C₈⁴⁷⁺ as a regular octagon: a lower bound from the local energy, built term by term

An electron moves around these fixed nuclei, with positions (x, y, z) in bohr:
  1: charge 6 at (0.366, 0, 0)
  2: charge 6 at (0.259, 0.259, 0)
  3: charge 6 at (0, 0.366, 0)
  4: charge 6 at (−0.259, 0.259, 0)
  5: charge 6 at (−0.366, 0, 0)
  6: charge 6 at (−0.259, −0.259, 0)
  7: charge 6 at (0, −0.366, 0)
  8: charge 6 at (0.259, −0.259, 0)
E is the ground-state energy. In atomic units, without the constant repulsion between the nuclei, H = −∇²/2 + V, where V is the sum over the nuclei of −(charge)/(distance from the nucleus). Write Δ for ∇².
A variational calculation with many Gaussians gives E ≈ −122.77 (computed). The task is to prove a lower bound without a basis set.

Terms that are alike share a coefficient, and are written as sums:
  Σ is over all the nuclei
  Σ_K is over the pairs (1, 2), (1, 8), (2, 3), (3, 4), (4, 5), (5, 6), (6, 7) and (7, 8), 0.28 apart
  Σ_L is over the pairs (1, 5), (2, 6), (3, 7) and (4, 8), 0.73 apart
Inside a sum, a is the electron's distance from the first nucleus and b from the second. So |∇a| = 1 and Δa = 2/a, and c = ∇a·∇b is the cosine of the angle between the directions to the two nuclei. Also r² = x² + y² + z².

The local energy of φ = exp(−S) is
  W = Hφ/φ = V + ΔS/2 − |∇S|²/2.
For any state ψ, integration by parts gives ⟨ψ|H − W|ψ⟩ = ∫|∇ψ − ψ∇φ/φ|²/2 ≥ 0, so E ≥ inf W (Barta's inequality). Here S must be finite inside the region. It may have cusps, but no kink across a surface, which would add a delta function to W. W is concave in the coefficients of S, so optimizing them is a convex problem with one constraint for each configuration, and only a few constraints are active. Adding a multiple of f to S changes W at the rate Δf/2 − ∇S·∇f. It can raise the best bound by at most its coefficient times the sum of these rates, weighted by the active constraints' Lagrange multipliers. Limits are for ε → 0⁺. Where W diverges, the constraint is that its leading coefficient is not negative, and the rates are those of that coefficient. The rates use the printed coefficients. Multipliers and optimized values are only computed. The multipliers add up to 1, apart from those where W diverges, and negligible ones are left out. “Proved” means that W ≥ the bound was verified for all configurations by interval arithmetic on boxes, with 1/r as a coordinate far away, and with each pole bounded through its coefficient. Proved bounds are rounded down, and the gaps and their percentages come from the bounds and E as printed.

Start with S = α Σ(a), a product of orbitals on all the nuclei. W's poles at the nuclei must not be negative, so α ≥ 6. But far away all the ∇a are parallel, so |∇S|² tends to at least 2304, and the best bound is only −1152. S needs each cusp only near its own nucleus.

Each new term comes from a scan of simple ones, with additive constants sized from the variational calculation. Every candidate in turn is added, with all the coefficients roughly optimized, and one is picked by how close its bound comes to the computed E, with a penalty for a long formula. The other candidates shown are sampled afterwards, favouring those that gain, but leaving out any that beat it or nearly tie. Pairs of the candidates shown are tried too, though some may be skipped. A pair is kept only if it looks clearly better than those tried that include the term picked and have no tiny coefficient. The search also tries dropping a term that it added earlier. These tries are reported only when they are adopted.

Round 1. About 90 candidates are tried for a term βf, including these:
  f = ln(Σ(exp(−6a))), for which, with m for the sum, ∇m = Σ((−6 exp(−6a))∇a), Δm = Σ((36 − 12/a) exp(−6a)) and Δf = Δm/m − |∇m|²/m².
  f = Σ_L((a − b)²), Δf = Σ_L(12 − 4a/b − 4b/a − 4c).
  f = ln(0.1 + r²), Δf = 6/(0.1 + r²) − 4r²/(0.1 + r²)².
  f = z²/(0.05 + r²), Δf = 2/(0.05 + r²) − 14z²/(0.05 + r²)² + 8r²z²/(0.05 + r²)³.
  f = Σ_L(ab/(0.2 + a + b)), Δf = Σ_L(2a/(b(0.2 + a + b)) + 2b/(a(0.2 + a + b)) + 2c/(0.2 + a + b) − 2a(2 + c)/(0.2 + a + b)² − 2b(2 + c)/(0.2 + a + b)² + 4ab(1 + c)/(0.2 + a + b)³).
With all the coefficients optimized again:
  f | best β | bound
  ln(Σ(exp(−6a))) | −1.5 | −126.2
  Σ_L((a − b)²) | −2.9 | −140.9
  ln(0.1 + r²) | no gain (meaning under about 1% of what is left to gain)
  z²/(0.05 + r²) | no gain
  Σ_L(ab/(0.2 + a + b)) | 8.7 | −138.7
Keep ln(Σ(exp(−6a))), so that S = α Σ(a) + β ln(Σ(exp(−6a))).
With β = −1.53 and α = 0.34, E ≥ −126.3 is proved, which leaves a gap of 3.5 to the computed E.
At the optimum, the active constraints are:
  (1) (0, 0, 0), 0.37 from nuclei 1, 2, 3, 4, 5, 6, 7 and 8: multiplier 0.63
  (2) (0, 0.437, 0), 0.071 from nucleus 3: multiplier 0.37

Round 2. About 80 candidates are tried for a term γf, including these:
  f = ln(Σ(a)), for which, with m for the sum, ∇m = Σ((1)∇a), Δm = Σ(2/a) and Δf = Δm/m − |∇m|²/m².
  f = Σ_L((a − b)²/(a + b)²), Δf = Σ_L(4(a − b)/(a(a + b)²) − 4(a − b)/(b(a + b)²) + 4(1 − c)/(a + b)² − 4(a − b)²/(a(a + b)³) − 4(a − b)²/(b(a + b)³) + 12(1 + c)(a − b)²/(a + b)⁴).
  f = Σ(1/(0.05 + a²)), Δf = Σ(8a²/(0.05 + a²)³ − 6/(0.05 + a²)²).
  f = Σ_L(ab/(0.05 + a + b)), Δf = Σ_L(2a/(b(0.05 + a + b)) + 2b/(a(0.05 + a + b)) + 2c/(0.05 + a + b) − 2a(2 + c)/(0.05 + a + b)² − 2b(2 + c)/(0.05 + a + b)² + 4ab(1 + c)/(0.05 + a + b)³).
  f = Σ_L(ab/(0.2 + a + b)).
  f = ln(Σ(1/(0.1 + a)⁴)), for which, with m for the sum, ∇m = Σ((−4/(0.1 + a)⁵)∇a), Δm = Σ(20/(0.1 + a)⁶ − 8/(a(0.1 + a)⁵)) and Δf = Δm/m − |∇m|²/m².
With all the coefficients optimized again:
  f | rates at (1), (2) | weighted sum | best γ | bound
  ln(Σ(a)) | 7.46, −10.5 | 0.81 | 1.3 | −125.5
  Σ_L((a − b)²/(a + b)²) | 30, −1.5 | 18 | 0.16 | −123.9
  Σ(1/(0.05 + a²)) | −20, 150 | 43 | 0.0098 | −125.9
  Σ_L(ab/(0.05 + a + b)) | 0.33, −5.7 | −1.9 | −0.98 | −124.5
  Σ_L(ab/(0.2 + a + b)) | 0.92, −5.6 | −1.5 | −1.2 | −124.6
  ln(Σ(1/(0.1 + a)⁴)) | 23, −8.5 | 11 | 0.024 | −126.0
Keep Σ_L((a − b)²/(a + b)²), so that S = α Σ(a) + β ln(Σ(exp(−6a))) + γ Σ_L((a − b)²/(a + b)²).
With γ = 0.16, β = −1.71 and α = 0.28, E ≥ −123.94 is proved, which leaves a gap of 1.2.
At the optimum, the active constraints are:
  (1) (0.11, 0.28, 0), 0.14 from nucleus 3: multiplier 0.42
  (2) (0, 0, 0.18), 0.41 from nuclei 1, 2, 3, 4, 5, 6, 7 and 8: multiplier 0.37
  (3) (0, 0.447, 0), 0.081 from nucleus 3: multiplier 0.21

Round 3. About 70 candidates are tried for a term δf, including these:
  f = ln(Σ(1/(0.1 + a)²)), for which, with m for the sum, ∇m = Σ((−2/(0.1 + a)³)∇a), Δm = Σ(6/(0.1 + a)⁴ − 4/(a(0.1 + a)³)) and Δf = Δm/m − |∇m|²/m².
  f = Σ_K((a − b)⁴), Δf = Σ_K(8(a − b)³/a − 8(a − b)³/b + 24(1 − c)(a − b)²).
  f = Σ_K(ln(0.1 + (a − b)²)), Δf = Σ_K(4(a − b)/(a(0.1 + (a − b)²)) − 4(a − b)/(b(0.1 + (a − b)²)) + 4(1 − c)/(0.1 + (a − b)²) + 8(a − b)²(c − 1)/(0.1 + (a − b)²)²).
  f = Σ_K(ln(0.01 + (a − b)²)), Δf = Σ_K(4(a − b)/(a(0.01 + (a − b)²)) − 4(a − b)/(b(0.01 + (a − b)²)) + 4(1 − c)/(0.01 + (a − b)²) + 8(a − b)²(c − 1)/(0.01 + (a − b)²)²).
  f = 1/(0.1 + r²), Δf = 8r²/(0.1 + r²)³ − 6/(0.1 + r²)².
  f = Σ_L(ab/(0.5 + a + b)), Δf = Σ_L(2a/(b(0.5 + a + b)) + 2b/(a(0.5 + a + b)) + 2c/(0.5 + a + b) − 2a(2 + c)/(0.5 + a + b)² − 2b(2 + c)/(0.5 + a + b)² + 4ab(1 + c)/(0.5 + a + b)³).
  f = Σ_K(ab/(0.05 + a + b)), Δf = Σ_K(2a/(b(0.05 + a + b)) + 2b/(a(0.05 + a + b)) + 2c/(0.05 + a + b) − 2a(2 + c)/(0.05 + a + b)² − 2b(2 + c)/(0.05 + a + b)² + 4ab(1 + c)/(0.05 + a + b)³).
With all the coefficients optimized again:
  f | rates at (1), (2), (3) | weighted sum | best δ | bound
  ln(Σ(1/(0.1 + a)²)) | −4.7, 10, 22 | 6.3 | 0.014 | −123.83
  Σ_K((a − b)⁴) | −0.14, 0.0000014, −0.42 | −0.15 | −1.1 | −123.85
  Σ_K(ln(0.1 + (a − b)²)) | 6.0, 38, −58 | 4.4 | 0.10 | −123.60
  Σ_K(ln(0.01 + (a − b)²)) | 260, 380, −180 | 210 | 0.0021 | −123.66
  1/(0.1 + r²) | −10, −2.0, 97 | 15 | 0.0066 | −123.82
  Σ_L(ab/(0.5 + a + b)) | 6.1, −2.3, −6.5 | 0.35 | 0.75 | −123.76
  Σ_K(ab/(0.05 + a + b)) | 9.64, −0.991, −19.4 | −0.39 | −0.19 | −123.85
Keep Σ_K(ln(0.1 + (a − b)²)), so that S = α Σ(a) + β ln(Σ(exp(−6a))) + γ Σ_L((a − b)²/(a + b)²) + δ Σ_K(ln(0.1 + (a − b)²)).
With δ = 0.1, γ = 0.2, β = −1.98 and α = 0.098, E ≥ −123.64 is proved, which leaves a gap of 0.87.
At the optimum, the active constraints are:
  (1) (0.08, 0.26, 0), 0.13 from nucleus 3: multiplier 0.45
  (2) (0.465, 0, 0), 0.099 from nucleus 1: multiplier 0.25
  (3) (0.28, 0, 0.12), 0.15 from nucleus 1: multiplier 0.21
  (4) (0, 0, 0.24), 0.44 from nuclei 1, 2, 3, 4, 5, 6, 7 and 8: multiplier 0.09

Round 4. About 70 candidates are tried for a term ηf, including these:
  f = ln(Σ(1/(0.1 + a))), for which, with m for the sum, ∇m = Σ((−1/(0.1 + a)²)∇a), Δm = Σ(2/(0.1 + a)³ − 2/(a(0.1 + a)²)) and Δf = Δm/m − |∇m|²/m².
  f = Σ_L(ln(0.01 + ab)), Δf = Σ_L(2a/(b(0.01 + ab)) + 2b/(a(0.01 + ab)) + 2c/(0.01 + ab) − a²/(0.01 + ab)² − b²/(0.01 + ab)² − 2abc/(0.01 + ab)²).
  f = Σ_L(ln(0.1 + ab)), Δf = Σ_L(2a/(b(0.1 + ab)) + 2b/(a(0.1 + ab)) + 2c/(0.1 + ab) − a²/(0.1 + ab)² − b²/(0.1 + ab)² − 2abc/(0.1 + ab)²).
  f = ln(Σ(1/(0.5 + a))), for which, with m for the sum, ∇m = Σ((−1/(0.5 + a)²)∇a), Δm = Σ(2/(0.5 + a)³ − 2/(a(0.5 + a)²)) and Δf = Δm/m − |∇m|²/m².
  f = ln(Σ(1/(0.1 + a²))), for which, with m for the sum, ∇m = Σ((−2a/(0.1 + a²)²)∇a), Δm = Σ(8a²/(0.1 + a²)³ − 6/(0.1 + a²)²) and Δf = Δm/m − |∇m|²/m².
  f = 1/Σ(a), for which, with m for the sum, ∇m = Σ((1)∇a), Δm = Σ(2/a) and Δf = 2|∇m|²/m³ − Δm/m².
With all the coefficients optimized again:
  f | rates at (1), (2), (3), (4) | weighted sum | best η | bound
  ln(Σ(1/(0.1 + a))) | −5.0, 14, 3.3, 5.8 | 2.5 | 0.082 | −123.44
  Σ_L(ln(0.01 + ab)) | 55, −130, −17, −46 | −15 | −0.0042 | −123.55
  Σ_L(ln(0.1 + ab)) | 39, −68, −3.8, −29 | −2.9 | −0.13 | −123.36
  ln(Σ(1/(0.5 + a))) | −3.4, 5.4, 0.24, 2.6 | 0.10 | 1.9 | −123.56
  ln(Σ(1/(0.1 + a²))) | −9.4, 8.9, −0.55, 8.8 | −1.3 | −0.14 | −123.50
  1/Σ(a) | −1.96, 3.04, 0.105, 1.44 | 0.030 | no gain
Keep Σ_L(ln(0.1 + ab)), so that S = α Σ(a) + β ln(Σ(exp(−6a))) + γ Σ_L((a − b)²/(a + b)²) + δ Σ_K(ln(0.1 + (a − b)²)) + η Σ_L(ln(0.1 + ab)).
With η = −0.134, δ = 0.14, γ = 0.138, β = −2.12 and α = 0.187, E ≥ −123.4 is proved, which leaves a gap of 0.63.

So far, S = 0.187 Σ(a) − 2.12 ln(Σ(exp(−6a))) + 0.138 Σ_L((a − b)²/(a + b)²) + 0.14 Σ_K(ln(0.1 + (a − b)²)) − 0.134 Σ_L(ln(0.1 + ab))
gives E ≥ −123.4. The gap is 0.51% of the binding energy, −E.

The search went further. Those steps are left out, as each gained little or was not proved, but they did lead to a better bound. The best one proved is E ≥ −123.25, which leaves a gap of 0.48, and comes from
  S = 0.246 Σ(a) − 2.105 ln(Σ(exp(−6a))) + 0.143 Σ_L((a − b)²/(a + b)²) + 0.13 Σ_K(ln(0.1 + (a − b)²)) − 0.15 Σ_L(ln(0.1 + ab)) + 0.0016/(0.05 + r²) − 0.05 Σ_L((a − b)⁴).